Casimir bounds for spins 1/2 on a polyhedron of 12 triangles and 8 quadrilaterals

All 16 sites have spin s = 1/2. H = Σ J Sᵢ·Sⱼ over 34 bonds:
J = 4 on 1–2, 1–5, 1–8, 3–4, 3–9, 4–10, 5–6, 5–8, 6–7, 6–8, 9–10, 11–13, 11–14, 11–16, 12–13, 13–14, 14–16, 15–16
J = 1 on 2–3, 2–5, 2–8, 3–14, 4–5, 4–12, 5–7, 7–8, 7–10, 8–9, 9–15, 10–11, 11–12, 11–15, 12–14, 14–15
Bound E₀, the lowest of its 65,536 energies, by splitting H into solvable pieces.

Bounds are rounded outwards (lower ones down, upper ones up). Gaps, the slack and its shares come from the printed numbers.

If H is a sum of pieces, E₀ is at least the sum of their lowest eigenvalues. S(A) sums the spins on the sites A, so S(A)² = Σ s(s+1) + 2Σ Sᵢ·Sⱼ. Two such spins of sizes a and b, coupled to c (written a ⊗ b → c), have S(A)·S(B) = [c(c+1) − a(a+1) − b(b+1)]/2. Images are under the 8 symmetries generated by (4 9)(5 8)(12 15)(13 16), (1 6)(2 7)(3 10)(11 14) and (1 13 6 16)(2 12 7 15)(3 4 10 9)(5 11 8 14).

Minimizing each bond, E₀ ≥ −18×4×(1/2)×(1/2 + 1) − 16×(1/2)×(1/2 + 1) = −66. That would need S₅·S(1,2,4,6,7,8) = −6×0.75 = −4.5, below its minimum −2.

A star is a site with some of its neighbours. A linear program shares the couplings among stars:
  S₃·S(2,4,9,14) ≥ −(1/2)×(2 + 1) = −1.5; likewise S₄·S(3,5,10,12), S₉·S(3,8,10,15) and S₁₀·S(4,7,9,11)
  4 S₁·S(2,5,8) ≥ −4×(1/2)×(3/2 + 1) = −5; likewise S₆·S(5,7,8), S₁₃·S(11,12,14) and S₁₆·S(11,14,15)
  S₃·S(4,9) ≥ −(1/2)×(1 + 1) = −1; likewise S₄·S(3,10), S₉·S(3,10) and S₁₀·S(4,9)
  S₅·S(2,8) ≥ −(1/2)×(1 + 1) = −1 [8 images]
Pairs in several pieces get their full J: 4×1 = 4 on 3–4, 5–8 (and pairs equivalent by symmetry). So E₀ ≥ −4×1.5 − 4×5 − 4×1 − 8×1 = −38. No weights do better: ⟨Sᵢ·Sⱼ⟩ = −0.75 on 1–2, 5–8; −0.25 on 1–5, 2–3, 2–5, 3–14; −0.5 on 3–4 (and images) obeys all such inequalities at this energy. But it makes S(1,2,5,8)² = 3 + 2×(−2×0.75 − 4×0.25) = −2, below its minimum 0.

Adding triangles and tetrahedra:
  S₃·S(2,4,9) ≥ −(1/2)×(3/2 + 1) = −1.25; likewise S₄·S(3,10,12), S₉·S(3,10,15) and S₁₀·S(4,7,9)
  S₃·S(4,9,14) ≥ −(1/2)×(3/2 + 1) = −1.25; likewise S₄·S(3,5,10), S₉·S(3,8,10) and S₁₀·S(4,9,11)
  S(1,2,5)² ≥ (1/2)×(3/2) = 0.75 [8 images]
  S(1,5,8)² ≥ (1/2)×(3/2) = 0.75; likewise S(5,6,8)², S(11,13,14)² and S(11,14,16)²
  −S₂·S₅ ≥ −(1/2)×(1/2) = −0.25; likewise S₂·S₈, S₅·S₇, S₇·S₈, S₁₁·S₁₂, S₁₁·S₁₅, S₁₂·S₁₄ and S₁₄·S₁₅
Pairs in several pieces get their full J: 2×2 = 4 on 1–2, 1–5, 5–8; 2 − 1 = 1 on 2–5; 4×1 = 4 on 3–4 (and pairs equivalent by symmetry). Subtract the squares' s(s+1) terms, 36×0.75 = 27. So E₀ ≥ −4×1.25 − 4×1.25 + 8×0.75 + 4×0.75 − 8×0.25 − 27 = −30. Bicliques such as S(5,8)·S(1,2,6,7) gain nothing.

S(A)², S(B)² and S(A)·S(B) commute, so mixed pieces are solvable too, bonded or not:
  −(1/3) S(5,8)·S(2,3,7,10) + (1/3) S(5,8)² is least at 1 ⊗ 2 → 3: −(1/3)×2 + (1/3)×2 = 0 [2 images]
  4 S₁·S(2,5,8) + (2/3) S(2,5,8)² is least at 1/2 ⊗ 3/2 → 1: 4×(−5/4) + (2/3)×(15/4) = −5/2 [4 images]
  S₃·S(2,4,9) ≥ −(1/2)×(3/2 + 1) = −5/4; likewise S₄·S(3,10,12), S₉·S(3,10,15) and S₁₀·S(4,7,9)
  S₃·S(4,9,14) + (1/6) S(4,9,14)² is least at 1/2 ⊗ 3/2 → 1: (−5/4) + (1/6)×(15/4) = −5/8 [4 images]
  −(2/3) S₃·S₁₀ ≥ −(2/3)×(1/2)×(1/2) = −1/6; likewise S₄·S₉
  (2/3) S₅·S₈ ≥ −(2/3)×(1/2)×(1/2 + 1) = −1/2; likewise S₁₁·S₁₄
Pairs in several pieces get their full J: 4/3 − 1/3 = 1 on 2–5; 4×1 = 4 on 3–4; 1/3 − 1/3 = 0 on 3–5; 2×1/3 − 2/3 = 0 on 3–10; 2×4/3 + 2×2/3 = 4 on 5–8 (and pairs equivalent by symmetry). Subtract the squares' s(s+1) terms, (34/3)×(3/4) = 17/2. So E₀ ≥ −4×5/2 − 4×5/4 − 4×5/8 − 2×1/6 − 2×1/2 − 17/2 = −82/3.

Any state's mean energy bounds E₀ from above. A collinear state with 2, 4, 5, 7, 8, 9, 11, 12, 14, 15 down frustrates 14 bonds and gives −16×1 − 4×0.25 + 12×0.25 + 2×1 = −12. In a coupled state Sᵢ acts as gᵢS(A) (projection theorem), with g = 1 at first. Joining A to B adds the energy K times the product S(A)·S(B), where K = Σ J gᵢgⱼ over the bonds between them:
  Align S(3,10) to 1: g = 1/2.
  Align S(4,9) to 1: g = 1/2.
  S₅ with S₈, 1/2 ⊗ 1/2 → 0: product (0 − 0.75 − 0.75)/2 = −0.75, K = 4, energy −3.
  S₁₂ with S₁₃, 1/2 ⊗ 1/2 → 0: product (0 − 0.75 − 0.75)/2 = −0.75, K = 4, energy −3.
  S₁ with S₂, 1/2 ⊗ 1/2 → 0: product (0 − 0.75 − 0.75)/2 = −0.75, K = 4, energy −3.
  S(3,10) with S(4,9), 1 ⊗ 1 → 0: product (0 − 2 − 2)/2 = −2, K = 4×4×(1/2)×(1/2) = 4, energy −8.
  S₁₁ with S₁₄, 1/2 ⊗ 1/2 → 0: product (0 − 0.75 − 0.75)/2 = −0.75, K = 4, energy −3.
  S₆ with S₇, 1/2 ⊗ 1/2 → 0: product (0 − 0.75 − 0.75)/2 = −0.75, K = 4, energy −3.
  S₁₅ with S₁₆, 1/2 ⊗ 1/2 → 0: product (0 − 0.75 − 0.75)/2 = −0.75, K = 4, energy −3.
So E₀ ≤ −6×3 − 8 = −26, with S = 0.

method | certified E₀ | relative gap to −26.135
34 bonds | ≥ −66.000 | 153%
+ 332 stars | ≥ −38.000 | 45%
+ 20 triangles and tetrahedra | ≥ −30.000 | 15%
+ 39 bicliques | ≥ −30.000 | 15%
18 pieces as above | ≥ −27.334 | 4.6%
best mixed pieces found on pairs, ≤ 6 connected sites, stars or bicliques (0.3 s) | ≥ −27.259 | 4.3%
SDP, ⟨O†O⟩ ≥ 0 for O linear in the spins (26 moments, <0.1 s) | ≥ −38.321 | 47%
SDP, O quadratic (826 moments, 1 s) | ≥ −26.158 | 0.088%
collinear | ≤ −12.000 | 54%
coupled | ≤ −26.000 | 0.52%
matrix-product state (57 multiplets kept, S = 0, 0.8 s) | ≤ −26.135 | 0

Uncertified ⟨Sᵢ·Sⱼ⟩, averaged over images, in the matrix-product state (coupled state in brackets): −0.747 (−0.750) on 1–2, −0.0004 (0.000) on 1–5, −0.046 (0.000) on 2–3, 0.0003 (0.000) on 2–5, −0.494 (−0.500) on 3–4, −0.023 (0.000) on 3–14, −0.748 (−0.750) on 5–8. The last split's slack, −26.135 + 27.334 = 1.199, divides among its pieces by how far their means in that state (from unrounded correlations) exceed their minima:
piece | mean | minimum | share with images
S₃·S(2,4,9) | −1.035 | −1.25 | 72%
S₃·S(4,9,14) + (1/6) S(4,9,14)² | −0.556 | −0.625 | 23%
4 S₁·S(2,5,8) + (2/3) S(2,5,8)² | −2.488 | −2.5 | 4%
−(1/3) S(5,8)·S(2,3,7,10) + (1/3) S(5,8)² | 0.0026 | 0 | <0.5%
−(2/3) S₃·S₁₀ | −0.1644 | −1/6 | <0.5%
(2/3) S₅·S₈ | −0.4984 | −0.5 | <0.5%
Rounding makes the shares total 99%.